Ground-state bootstrap of a loop of three Josephson junctions

Superconducting islands 1 and 2 and the ground, 0, are joined by the junctions 1–0 (area 0.5), 1–2 and 2–0 (area 2). A junction of the default area, 1, has capacitance C and Josephson energy 4, in units of e²/2C. A further capacitance 2C joins 1–2. H = 4nᵀc⁻¹n + V, where c is the capacitance matrix in units of C, nⱼ = −i ∂/∂φⱼ counts Cooper pairs, with no cut-off, and
  V = −2 cos φ₁ − 8 cos φ₂ − 4 cos(φ₁ − φ₂).
Bound the ground energy E₀ on both sides.

Bounds, including derived ones, are rounded outwards (lower ones down, upper ones up). Gaps and growth factors come from the printed numbers.

Here c = [3.5, −3; −3, 5], so the charging energy is (40n₁² + 48n₁n₂ + 28n₂²)/17. The ground state is invariant under (φ₁, φ₂) → (−φ₁, −φ₂). For an angle θ, write i[H, θ] = 2κm with [θ, m] = i, and V′ = i[m, V]. The stationarity of m sin tθ is the recursion 2κt⟨m cos tθ m⟩ = ⟨V′ sin tθ⟩ − ½κt³⟨cos tθ⟩. For instance, at t = 1:
  θ = φ₁: κ = 40/17, m = n₁ + 0.6n₂, V′ = 2 sin φ₁ + 4.8 sin φ₂ + 1.6 sin(φ₁ − φ₂)
    ⟨m cos θ m⟩ = (85 − 100⟨cos φ₁⟩ + 68⟨cos φ₂⟩ − 85⟨cos 2φ₁⟩ − 204⟨cos(φ₁ + φ₂)⟩ + 204⟨cos(φ₁ − φ₂)⟩ − 68⟨cos(2φ₁ − φ₂)⟩)/400
  θ = φ₁ − φ₂: κ = 20/17, m = 0.8n₁ − 0.2n₂, V′ = 1.6 sin φ₁ − 1.6 sin φ₂ + 4 sin(φ₁ − φ₂)
    ⟨m cos θ m⟩ = 0.85 + 0.34⟨cos φ₁⟩ + 0.34⟨cos φ₂⟩ − 0.25⟨cos(φ₁ − φ₂)⟩ − 0.34⟨cos(2φ₁ − φ₂)⟩ − 0.34⟨cos(φ₁ − 2φ₂)⟩ − 0.85⟨cos(2φ₁ − 2φ₂)⟩
  θ = φ₂: κ = 28/17, m = (6n₁ + 7n₂)/7, V′ = (12 sin φ₁ + 56 sin φ₂ − 4 sin(φ₁ − φ₂))/7
    ⟨m cos θ m⟩ = (238 + 17⟨cos φ₁⟩ − 49⟨cos φ₂⟩ − 51⟨cos(φ₁ + φ₂)⟩ + 51⟨cos(φ₁ − φ₂)⟩ − 238⟨cos 2φ₂⟩ − 17⟨cos(φ₁ − 2φ₂)⟩)/196

For a real periodic F, H is the local energy ε = (H exp F)/exp F plus a positive form in the operators ∂ⱼ − ∂ⱼF. Take
  F = 0.3 cos φ₁ + 1.3 cos φ₂ + 1.2 cos(φ₁ − φ₂)
  ∂₁F = −0.3 sin φ₁ − 1.2 sin(φ₁ − φ₂)
  ∂₂F = −1.3 sin φ₂ + 1.2 sin(φ₁ − φ₂)
  ε = (−1993 − 1412 cos φ₁ − 5268 cos φ₂ + 90 cos 2φ₁ + 468 cos(φ₁ + φ₂) − 2668 cos(φ₁ − φ₂) + 1183 cos 2φ₂ + 288 cos(2φ₁ − φ₂) + 312 cos(φ₁ − 2φ₂) + 720 cos(2φ₁ − 2φ₂))/850
A sum of squares proves ε ≥ −9.96, so E₀ ≥ −9.96. With more harmonics,
  F = 0.36 cos φ₁ + 1.73 cos φ₂ − 0.02 cos(φ₁ + φ₂) + 1.47 cos(φ₁ − φ₂) − 0.09 cos 2φ₂ − 0.08 cos(2φ₁ − 2φ₂)
  ε = (−334172 − 139866 cos φ₁ − 434236 cos φ₂ + 10620 cos 2φ₁ + 68428 cos(φ₁ + φ₂) − 245152 cos(φ₁ − φ₂) + 160867 cos 2φ₂ − 2304 cos(2φ₁ + φ₂) + 47872 cos(2φ₁ − φ₂) − 16772 cos(φ₁ + 2φ₂) + 63246 cos(φ₁ − 2φ₂) − 43596 cos 3φ₂ + 192 cos(3φ₁ − φ₂) + 116 cos(2φ₁ + 2φ₂) + 76045 cos(2φ₁ − 2φ₂) + 936 cos(φ₁ + 3φ₂) − 5484 cos(φ₁ − 3φ₂) + 2268 cos 4φ₂ − 4608 cos(3φ₁ − 2φ₂) − 5536 cos(2φ₁ − 3φ₂) − 23520 cos(3φ₁ − 3φ₂) + 576 cos(2φ₁ − 4φ₂) + 1280 cos(4φ₁ − 4φ₂))/85000
Now ε ≥ −9.72, so E₀ ≥ −9.72.

At level L, an operator O combines products of up to L of V's exponentials, and of up to L − 1 with one nⱼ. Every state has ⟨O†O⟩ ≥ 0, and the ground state is stationary and has ⟨O†[H, O]⟩ ≥ 0 too. The least and greatest ⟨H⟩ that they allow bound E₀, by exactly checked semidefinite duals. The gap is from the lower bound to the best trial energy, relative to the zero-point energy, E₀ − min V ≈ 4.43.

L | operators | lower, from ⟨O†O⟩ alone | lower | upper | gap | seconds
1 | 9 | −9.90 | −9.85 | none | 0.064 | 0.08
2 | 33 | −9.580 | −9.5689 | −8.80 | 7.3×10⁻⁴ | 0.3
3 | 75 | −9.5675 | −9.56577 | −9.541 | 2.8×10⁻⁵ | 4
4 | 135 | −9.56610 | −9.5656551 | −9.5580 | 2.3×10⁻⁶ | 27

Trial states give E₀ ≤ −8.58 (a product state) and E₀ ≤ −9.5656450 (all |nⱼ| ≤ 15). With constraints left out at level 2:

restriction | lower | distance from the best trial energy grows by
no exponential multiplies an nⱼ | −9.617 | ×16
⟨O†[H, O]⟩ ≥ 0 only at level 1, stationarity kept | −9.580 | ×4.4
no product of two exponentials | −9.587 | ×6.6
no new operator uses φ₁ − φ₂ | −9.5746 | ×2.8
no new operator uses φ₂ | −9.578 | ×3.8

The constraints bound other means too. The last two columns are uncertified.

mean of | certified at level 2, with ⟨H⟩ ≤ the trial energy | an optimum of ⟨O†O⟩ ≥ 0 at level 1 | product state
cos φ₁ | [0.7605, 0.7623] | 0.76 | 0.76
cos(φ₁ − φ₂) | [0.8348, 0.8366] | 0.84 | 0.66
cos φ₂ | [0.85030, 0.85127] | 0.85 | 0.86
n₁² | [0.7213, 0.7286] | 0.61 | 0.46
n₁n₂ | [−0.5759, −0.5697] | −0.49 | 0 within 10⁻⁴
n₂² | [1.2230, 1.2298] | 1.05 | 0.85

O = −0.1 sin φ₁ + 0.1 sin φ₂ − sin(φ₁ − φ₂) has zero mean, ⟨O[H, O]⟩ ≤ 1.046 and ⟨O²⟩ ≥ 0.303, so E₁ − E₀ ≤ 3.453 (diagonalization gives 3.271). With a flux phase of π/2 on junction 1–2 instead, level 2 and a trial state put E₀ in [−8.5274, −8.5240], higher by at least 1.03. With a flux phase of π on junction 1–2 instead, level 2 and a trial state put E₀ in [−6.8174, −6.8123], higher by at least 2.74. The harmonic approximation min V + ½Σω, with min V ≈ −14 and ω ≈ 3.63, 5.66, gives −9.355, which is provably too high.